A relativistic kinetic energy with a quadratic-plus-cubic potential in three dimensions

(a) A particle in three dimensions has H = √(p² + M²) + V with M = 0 and V = 9r³ + r²/4 (ħ = c = 1). Enclose its lowest energy E₀.
(b) Enclose its lowest energy E₀ with angular momentum ℓ = 1. The rest is as in (a).
(c) Enclose its lowest energy E₀ with angular momentum ℓ = 2. The rest is as in (a).

Bounds are rounded outwards (lower ones down, upper ones up), and Kato's constant is rounded down. Gaps and percentages come from the rounded numbers as printed.

(a) As e^(−t|p|) preserves positivity, Barta's |p| ≥ (|p|φ)/φ holds for φ > 0. On the Poisson kernel b(b² + r²)^(−2), and on its integral over b, |p| acts as −∂/∂b.

Kato's inequality has the constant 2/π > 5/8 here, so |p| ≥ (5/8)/r. With U = V + (5/8)/r,
  r(U − 13/6) = 9r⁴ + r³/4 − 13r/6 + 5/8 = (r − 3/8)²(9r² + 7r + 235/108) + (3125/1728)(r − 21/50)² ≥ 0
so E₀ ≥ 13/6 > 2.16.

φ = (1/4 + r²)^(−1) gives |p| ≥ 1/(1/4 + r²). With U = V + 1/(1/4 + r²),
  (4r² + 1)(U − 3) = 36r⁵ + r⁴ + 9r³ − 47r²/4 + 1 = (r − 5/12)²(36r³ + 31r² + 3456r/125 + 144/25) + 1403r³/1500 + 533r²/3600 ≥ 0
so E₀ ≥ 3.

φ = (9/16 + r²)^(−2) gives |p| ≥ (9/4 − 4r²/3)/(9/16 + r²). With U = V + (9/4 − 4r²/3)/(9/16 + r²),
  (16r² + 9)(U − 17/5) = 144r⁵ + 4r⁴ + 81r³ − 4409r²/60 + 27/5 = r(r − 5/12)²(144r² + 124r + 478/3) + (1133/30)(r − 3/8)² + 179r/270 + 57/640 ≥ 0
so E₀ ≥ 17/5 = 3.4.

Upper bound. The state ψ = e^(−a²r²/2) has ⟨H⟩ = 2a/√π + 36/(√π·a³) + 3/(8a²). That is least near a = 2.73, and a = 8/3 gives E₀ ≤ 16/(3√π) + 243/(128√π) + 27/512 < 4.14.

So 3.40 ≤ E₀ ≤ 4.14, a gap of 18% of the height above M + min V (4.13). Numerically (uncertified) E₀ ≈ 4.127. On the same scale the lower bounds 2.16, 3.00 and 3.40 miss it by 48%, 27% and 18%, and the upper by 0.31%.

(b) Writing ψ = rYf(r), with Y a spherical harmonic, makes f a radial function in 5 dimensions, on which |p| acts as it does there. On the Poisson kernel b(b² + r²)^(−3), and on its integral over b, |p| acts as −∂/∂b.

Kato's inequality has the constant π/2 > 25/16 here, so |p| ≥ (25/16)/r. With U = V + (25/16)/r,
  r(U − 17/4) = 9r⁴ + r³/4 − 17r/4 + 25/16 = r(r − 1/2)²(9r + 37/4) + 7(r − 15/32)² + 25/1024 ≥ 0
so E₀ ≥ 17/4 = 4.25.

φ = (1/4 + r²)^(−2) gives |p| ≥ 2/(1/4 + r²). With U = V + 2/(1/4 + r²),
  (4r² + 1)(U − 41/8) = 36r⁵ + r⁴ + 9r³ − 81r²/4 + 23/8 = (r − 1/2)²(36r³ + 37r² + 37r + 11/8) + (49/8)(r − 9/14)² ≥ 0
so E₀ ≥ 41/8 > 5.12.

φ = (9/16 + r²)^(−3) gives |p| ≥ (15/4 − 4r²/3)/(9/16 + r²). With U = V + (15/4 − 4r²/3)/(9/16 + r²),
  (16r² + 9)(U − 43/8) = 144r⁵ + 4r⁴ + 81r³ − 1261r²/12 + 93/8 = (r − 1/2)²(144r³ + 148r² + 193r + 515/12) + 8(r − 1/3)² + 1/144 ≥ 0
so E₀ ≥ 43/8 > 5.37.

Upper bound. The state f = e^(−a²r²/2) has ⟨H⟩ = 8a/(3√π) + 72/(√π·a³) + 5/(8a²). That is least near a = 3.02, and a = 3 gives E₀ ≤ 8/√π + 8/(3√π) + 5/72 = 5/72 + 32/(3√π) < 6.09.

So 5.37 ≤ E₀ ≤ 6.09, a gap of 12% of the height above M + min V (6.09). Numerically (uncertified) E₀ ≈ 6.085. On the same scale the lower bounds 4.25, 5.12 and 5.37 miss it by 30%, 16% and 12%, and the upper by under 0.1%.

(c) Writing ψ = r²Yf(r), with Y a spherical harmonic, makes f a radial function in 7 dimensions, on which |p| acts as it does there. On the Poisson kernel b(b² + r²)^(−4), and on its integral over b, |p| acts as −∂/∂b.

Kato's inequality has the constant 8/π > 5/2 here, so |p| ≥ (5/2)/r. With U = V + (5/2)/r,
  r(U − 6) = 9r⁴ + r³/4 − 6r + 5/2 = r(r − 1/2)²(9r + 37/4) + 7(r − 19/32)² + 33/1024 ≥ 0
so E₀ ≥ 6.

φ = (1/4 + r²)^(−3) gives |p| ≥ 3/(1/4 + r²). With U = V + 3/(1/4 + r²),
  (4r² + 1)(U − 55/8) = 36r⁵ + r⁴ + 9r³ − 109r²/4 + 41/8 = r(r − 7/12)²(36r² + 43r + 563/12) + (617/48)(r − 5/8)² + 89r/864 + 319/3072 ≥ 0
so E₀ ≥ 55/8 > 6.87.

φ = (4/9 + r²)^(−4) gives |p| ≥ (14/3 − 3r²/2)/(4/9 + r²). With U = V + (14/3 − 3r²/2)/(4/9 + r²),
  (9r² + 4)(U − 57/8) = 81r⁵ + 9r⁴/4 + 36r³ − 613r²/8 + 27/2 = (r − 3/5)²(81r³ + 1989r²/20 + 125r + 75/2) + 59r³/50 + 73r²/1000 ≥ 0
so E₀ ≥ 57/8 > 7.12.

Upper bound. The state f = e^(−a²r²/2) has ⟨H⟩ = 16a/(5√π) + 576/(5√π·a³) + 7/(8a²). That is least near a = 3.25, and a = 3 gives E₀ ≤ 48/(5√π) + 64/(15√π) + 7/72 < 7.93.

So 7.12 ≤ E₀ ≤ 7.93, a gap of 10% of the height above M + min V (7.84). Numerically (uncertified) E₀ ≈ 7.842. On the same scale the lower bounds 6.00, 6.87 and 7.12 miss it by 23%, 12% and 9.2%, and the upper by 1.1%.